Randomly cut springs in a harmonic body-centred cubic lattice: the zero-point energy

Atoms of mass 1 on an infinite body-centred cubic lattice move in three dimensions. A spring along the unit vector d costs ½K(d·(x_i − x_j))², with K = 2 to first neighbours (4 springs per atom) and K = 1 to second neighbours (3 springs per atom). Independently, with probability 1/2, each spring is removed.
Bound the quantum ground-state energy per atom, e, with ħ = 1.

Bounds and ranges, including those in percent, are rounded outwards (lower ends down, upper ends up). Gaps and other percentages come from the printed bounds.

Let ξ = 1 or 0 be the factor on a spring's stiffness, so that ξ_k = ⟨ξᵏ⟩ = 1/2 for every k ≥ 1. With D the force-constant matrix in mass-weighted coordinates, e = ½ tr √D per atom. This is 3.92508 to 3.92579 if every ξ = 1, and 0 if every ξ = 0. It is jointly concave in the ξ's and, as a trace norm, jointly convex in their square roots. By Jensen's inequality, the uniform crystal with ξ = 1/2 gives e ≤ 2.776, and that with ξ = 1/4 = ⟨√ξ⟩² gives e ≥ 1.962. The latter is also the energy of two pure domains, up to rounding.

At most μ₀ = 3 modes per atom can have ω > 0. The moments μ_k = tr Dᵏ per atom are sums over closed walks on the springs. Staying on one has the weight K(1/m_i + 1/m_j), and stepping to another at the same atom ±K/m times the cosine of their angle. Using one spring j times brings a factor ξ_j:
μ₁ = 22ξ₁ = 11
μ₂ = 76ξ₂ + (370/3)ξ₁² = 413/6
μ₃ = 280ξ₃ + 1252ξ₁ξ₂ + (4672/9)ξ₁³ = 4661/9
μ₄ = 1072ξ₄ + (18208/3)ξ₁ξ₃ + (80050/27)ξ₂² + (299332/27)ξ₁²ξ₂ + (43648/27)ξ₁⁴ = 115597/27

Now 2e sums ω over the modes, and μ_k sums ω²ᵏ. By Hölder's inequality, e ≤ ½√(μ₀μ₁) ≤ 2.873 and e ≥ ½√(μ₁³/μ₂) ≥ 2.198. Polynomials that are nonnegative for ω ≥ 0 and have no odd power beyond ω, summed over the modes, do better:
(ω − 1.5)²(ω − 3)²(ω² + 9ω + 24.75) = ω⁶ − 27ω⁴ + 379.6875ω² − 820.125ω + 501.1875 ≥ 0, so 1640.25e ≤ 501.1875μ₀ + 379.6875μ₁ − 27μ₂ + μ₃, or e ≤ 2.646.
ω(ω − 2)²(ω − 3)²(31ω³ + 310ω² + 1111ω + 1500) = 31ω⁸ − 842ω⁶ + 8623ω⁴ − 50004ω² + 54000ω ≥ 0, so 108000e ≥ 50004μ₁ − 8623μ₂ + 842μ₃ − 31μ₄, or e ≥ 2.405.

Such polynomials with n double roots need the moments up to μ_2n, and the best roots are Gauss nodes. The moments are exact, from an expansion in the fluctuations of ξ with the listed number of terms.
n | μ_2n/μ_(2n−1) | terms | e ≥ | e ≤ | gap/upper bound | seconds from n − 1 to n
2 | 8.27 | 6012 | 2.415 | 2.630 | 8.2% | 0.02
3 | 9.11 | 160764 | 2.480 | 2.585 | 4.1% | 0.5
In all, 2.480 ≤ e ≤ 2.585.

The random mixture lies 26.3% to 31.8% above two pure domains. At other probabilities, with n = 3:
probability | μ₁ | μ₂ | e ≥ | e ≤ | excess over domains
0.1 | 19.8 | 168.3 | 3.6738 | 3.6985 | 3.9% to 4.7%
0.25 | 16.5 | 126.375 | 3.280 | 3.323 | 11.4% to 12.9%
0.75 | 5.5 | 641/24 | 1.403 | 1.437 | 42.9% to 46.5%
0.9 | 2.2 | 53/6 | 0.59472 | 0.59757 | 51.4% to 52.3%